Casimir inequalities for a spin-1 Heisenberg strip with three sites and one pentagon per cell

Each cell n ∈ ℤ has spins aₙ, bₙ and cₙ of length 1 (ħ = 1), and

H = Σₙ [aₙ·bₙ + aₙ·cₙ + cₙ·aₙ₊₁ + bₙ·bₙ₊₁].

Bound the ground-state energy per cell, e, in exact rationals by adding angular momenta.

Bounds and percentage ranges are rounded outwards (lower ends down, upper ends up). The gap and percentages come from the printed bounds.

Averaged over n, let x = ⟨aₙ·bₙ⟩, y = ⟨aₙ·cₙ + cₙ·aₙ₊₁⟩/2 and z = ⟨bₙ·bₙ₊₁⟩, so that e = x + 2y + z. A block here is two groups of spins, with one coupling inside each and one between them. The pairs in a group of total length A add up to [A(A + 1) − Σs(s + 1)]/2, and groups of lengths A ≥ B have a scalar product in [−B(A + 1), AB]. A block's lowest level, averaged over its images under the lattice's symmetries, is a linear inequality on the means, and a linear program combines these.

Single bonds give x ≥ −2, y ≥ −2 and z ≥ −2, so e ≥ −2 − 4 − 2 = −8.

Blocks of three spins:
- b₂·(b₁ + a₂) ≥ −1×(2 + 1), so x + z ≥ −3 (the last optimum had −4).
- c₁·(a₁ + a₂) ≥ −1×(2 + 1), so y ≥ −3/2 (was −2).
Then e = (x + z) + 2y ≥ −3 − 3 = −6. An optimal point is x = −3/2, y = −3/2, z = −3/2.

Blocks of four spins:
- a₂·(c₁ + b₂ + c₂) ≥ −1×(3 + 1), so x + 2y ≥ −4 (was −9/2).
- b₂·(b₁ + a₂ + b₃) ≥ −1×(3 + 1), so x + 2z ≥ −4 (was −9/2).
Then e = (1/2)(x + 2y) + (1/2)(x + 2z) + y ≥ −2 − 2 − 3/2 = −11/2 = −5.5. An optimal point is x = −1, y = −3/2, z = −3/2. Such blocks of five or six gain nothing in x, y and z alone.

Bring in the uncoupled p = ⟨bₙ·cₙ + cₙ·bₙ₊₁⟩/2 and q = ⟨cₙ·cₙ₊₁⟩, which must cancel in the end:
- With c₁ + b₂ + c₂ of length 0, 1, 2 or 3, 3 a₂·(c₁ + b₂ + c₂) + c₁·b₂ + c₁·c₂ + b₂·c₂ is at least 0 − 3 = −3, −6 − 2 = −8, −9 + 0 = −9 or −12 + 3 = −9, so 3x + 6y + 2p + q ≥ −9.
- b₂·(b₁ + b₃) ≥ −1×(2 + 1), so z ≥ −3/2.
- With b₁ + b₂ of length 0, 1 or 2, −c₁·(b₁ + b₂) + b₁·b₂ is at least 0 − 2 = −2, −1 − 1 = −2 or −2 + 1 = −1, so z − 2p ≥ −2.
- c₁·c₂ ≤ 1×1, so q ≤ 1.
Then e = (1/3)(3x + 6y + 2p + q) + (2/3)z + (1/3)(z − 2p) − (1/3)q ≥ −3 − 1 − 2/3 − 1/3 = −5. An optimal point is x = −1, y = −5/4, z = −3/2, p = 1/4, q = 1.

All two-group blocks of up to six among seven consecutive spins (ordered a₁, b₁, c₁, a₂, …), with 13 unknowns, give e ≥ −4.9753 from 13 inequalities, a separate certificate that is not printed. The uncoupled p and q were picked with hindsight, by trying subsets of the means in this program's certificate.

From above, take products of blocks in which two groups at full length are coupled to their least total spin. The projection theorem gives the moments, and a bond between blocks has their product. Periods of 1, 2 and 3 cells were searched.
- Single spins, repeated every two cells: point a₁, b₁, a₂ up and c₁, b₂, c₂ down. Then x = (1 − 1)/2 = 0, y = −1 and z = −1, so e ≤ −3.
- Pairs: nothing lower was found.
- Up to five spins, repeated every two cells: couple c₁ + c₂ (spin 2) with a₂ to total spin 1, pointing down, so that, for example, ⟨c₁·a₂⟩ = −3/2, ⟨cᶻ₁⟩ = −3/4 and ⟨aᶻ₂⟩ = 1/2; likewise b₂ + a₃ with b₃, pointing up. Then x = (−3/2 + 3/8)/2 = −9/16, y = (−2×3/2 − 2×9/16)/4 = −33/32 and z = (−3/8 − 3/2)/2 = −15/16, so e ≤ −57/16 = −3.5625.

Numerically, locally translation-invariant density matrices on 7 spins certify e ≥ −4.719 (0.3 s for the best cluster tried), and a matrix-product state of bond dimension 32 certifies e ≤ −4.438 (2 s). The gap between the rational bounds −4.9753 (from all two-group blocks) and −57/16 is 1.41, about 32% of |e| ≈ 4.438. By the numerical bounds, the rational lower bound's own error is 18 to 39% of that gap.

The matrix-product state has x = −0.622, y = −1.286, z = −1.245, p = 0.159 and q = 0.766 (uncertified). Its excess over −5, which includes its own error, is the sum of each inequality's slack times its multiplier:

inequality | slack | multiplier | product
3x + 6y + 2p + q ≥ −9 | 0.502 | 1/3 | 0.167
z ≥ −3/2 | 0.255 | 2/3 | 0.170
z − 2p ≥ −2 | 0.437 | 1/3 | 0.146
q ≤ 1 | 0.234 | 1/3 | 0.078

These products, from the rounded means, add up to 0.561.